The lowest energy per electron in the attractive Hubbard model on the square lattice of staggered dimers

Spin-½ electrons move on an infinite two-dimensional lattice with sites A and B in each cell. Each cell's bonds, with the far end's cell offset in brackets, are of three types:
  α (dimers): A–B, with t = 1
  β (between dimers): B–A(1,0), B–A(0,1), with t = 0.8
  γ (between dimers): B–A(1,1), with t = 0.8
Each site has four bonds.

  H = −Σ_bonds t T_ij + Σ_sites U d_i,

with T_ij = Σ_σ (c†_iσ c_jσ + h.c.), n_i = n_i↑ + n_i↓ and d_i = n_i↑ n_i↓. Here U = −2. What is the least x = x_c for which H + xN ≥ 0 at every electron number N? Then −x_c is the infimum of the energy per electron.

Bounds are rounded outwards (lower ones down, upper ones up), and Lanczos's values of Δ up. Percentages come from the printed bounds.

A lower bound on x_c. A pair of energy Δ shows that x_c ≥ −Δ/2. At wave vector k the one-electron levels solve ε² − 2.92 − 2.88 cos k₁ − 2.88 cos k₂ − 1.6 cos(k₁ + k₂) − 1.28 cos(k₁ − k₂) = 0. Apply c†_A↑ c†_A↓ + c†_B↑ c†_B↓, summed over the cells R with phase exp(ik·R) at k = (0, 0), to the empty lattice. Lanczos's recursion from this state has the diagonal elements −2, 0, 0, 0, 0 and squared couplings 11.68, 25984/1825, ≈11.232, ≈12.119. Numbers marked ≈ are rounded from exact fractions, which the later steps use. Two vectors give Δ = −1 − √(1 + 11.68) ≤ −4.5608, and further ones −5.6802, −6.1340 and −6.3685.
A larger basis has every configuration, up to translation, that H reaches in a few steps from a pair within one site. With 122 of them, the lowest Δ is about −6.524 at k = (0, 0), −6.051 at (0, π/2), −4.757 at (0, π), −5.093 at (2π/3, −2π/3), −4.912 at (2π/3, 2π/3), −4.540 at (π, π/2) and −4.122 at (π, π). At k = (0, 0) the proved bounds are:
steps | configurations | x_c is at least
1 | 10 | 2.2804
2 | 26 | 2.8439
3 | 50 | 3.0820
4 | 82 | 3.1975
6 | 170 | 3.3004
9 | 362 | 3.3546
12 | 626 | 3.3751
One electron at k = (0, 0) has energy at most −3.4000, so x_c ≥ 3.4, which is better.

An upper bound. Spread the terms of one cell of H + xN over equivalent places in a cluster operator h, or in several (I, II, …). The whole is then a positive sum of symmetric copies of these, so if the empty state is lowest in each, it is an exact ground state. The table has the least x for which this was proved, with each type of term's total shared equally and with the shares optimized. In equal sharing, each of several clusters counts once for every symmetric copy that it has per cell. All sites are equivalent. Sites are named by position, so B10 is site B of cell (1,0).
row | sites | bonds | equal weights | optimized | excess over 3.4 | seconds
(a) | A00 B00; B00 A11; B00 A01 | 1α; 1γ; 1β | 4.532 | 3.937 | 16% | <0.1
(b) | A00 B00 A01; A00 B00 A11 | 1α 1β; 1α 1γ | 4.378 | 3.780 | 11% | <0.1
(c) | B00 A01 B01 A11 | 1α 2β 1γ | 3.719 | 3.702 | 8.9% | <0.1
(d) | A00 B00 A01 A11 | 1α 1β 1γ | 4.505 | 3.698 | 8.8% | <0.1
(e) | A00 B00 A01 B01 A11 | 2α 2β 1γ | 4.086 | 3.649 | 7.3% | 0.1
(f) | A00 B00 A01 A10 A11 | 1α 2β 1γ | 4.629 | 3.644 | 7.2% | <0.1
(g) | B00 A01 B01 A10 B10 A11 | 2α 4β 1γ | 3.990 | 3.618 | 6.4% | 0.2
(h) | A00 B00 A01 B01 A10 A11 | 2α 3β 1γ | 4.356 | 3.610 | 6.2% | 0.3
(i) | A00 B00 A01 B01 A10 B10 A11 | 3α 4β 1γ | 4.544 | 3.586 | 5.5% | 0.7
(j) | A00 B00 A01 B01 A10 B10 A11 B11 | 4α 4β 1γ | 5.079 | 3.565 | 4.9% | 3

Row (a), with sites numbered from 1 as listed, has bonds α 12 in I, γ 12 in II and β 12 in III. At x = 3.94, take
  h on I = −T_12 − 1.176(d_1 + d_2)/2 + 2.317(n_1 + n_2)/2.
  h on II = −0.8 T_12 − 0.941(d_1 + d_2)/2 + 1.854(n_1 + n_2)/2.
  h on III = −1.6 T_12 − 1.883(d_1 + d_2)/2 + 3.709(n_1 + n_2)/2.
With 1, 2, … electrons the lowest levels are all positive: about 0.16, 0.002, 1.89, 3.46 on I; 0.13, 0.002, 1.51, 2.77 on II; 0.25, 0.004, 3.02, 5.54 on III. So x_c ≤ 3.94. The table's 3.937 has a separate certificate, not shown, with less rounded coefficients.

Row (b) has bonds α 12, β 23 in I and α 12, γ 23 in II. At x = 3.79, take
  h on I = −0.432 T_12 − 1.6 T_23 + 0.364 d_1 − 1.649 d_2 − 1.105 d_3 + 0.176 n_1 + 2.49 n_2 + 1.865 n_3.
  h on II = −0.568 T_12 − 0.8 T_23 − 0.104 d_1 − 1.11 d_2 − 0.396 d_3 + 0.519 n_1 + 1.676 n_2 + 0.854 n_3.
The levels are all positive: about 0.007, 0.009, 0.41, 1.00, 4.22, 6.67 on I; 0.09, 0.005, 0.58, 1.05, 3.00, 4.49 on II. So x_c ≤ 3.79. The table's 3.780 has a separate certificate.

Row (e) has bonds α 12 34, β 23 45, γ 25. At x = 3.65, take
  h = −0.426 T_12 − 0.574 T_34 − 1.102 T_23 − 0.498 T_45 − 0.8 T_25 − 0.035 d_1 − 1.619 d_2 − 1.018 d_3 − 0.555 d_4 − 0.773 d_5 + 0.346 n_1 + 2.62 n_2 + 1.825 n_3 + 1.117 n_4 + 1.392 n_5.
The levels are all positive: about 0.08, 0.002, 0.36, 0.67, 1.96, 2.86, 4.17, 5.13, 8.17, 10.60. So x_c ≤ 3.65. The table's 3.649 has a separate certificate.

Row (g) has bonds α 23 45, β 12 14 36 56, γ 16. At x = 3.62, take
  h = −(T_23 + T_45)/2 − 1.6(T_12 + T_14 + T_36 + T_56)/4 − 0.8 T_16 − 2.284(d_1 + d_6)/2 − 1.716(d_2 + d_3 + d_4 + d_5)/4 + 3.535(n_1 + n_6)/2 + 3.705(n_2 + n_3 + n_4 + n_5)/4.
The levels are all positive: about 0.07, 0.002, 0.36, 0.58, 1.60, 2.40, 3.45, 4.28, 5.44, 6.46, 8.66, 10.48. So x_c ≤ 3.62. The table's 3.618 has a separate certificate.

Row (j) is best, and equal weights reach only 3.719. Result: 3.4 ≤ x_c ≤ 3.565. So no larger complex can lie more than 0.165 per electron below the best of the trial states. The upper bound comes from row (j), by a separate certificate that is not shown.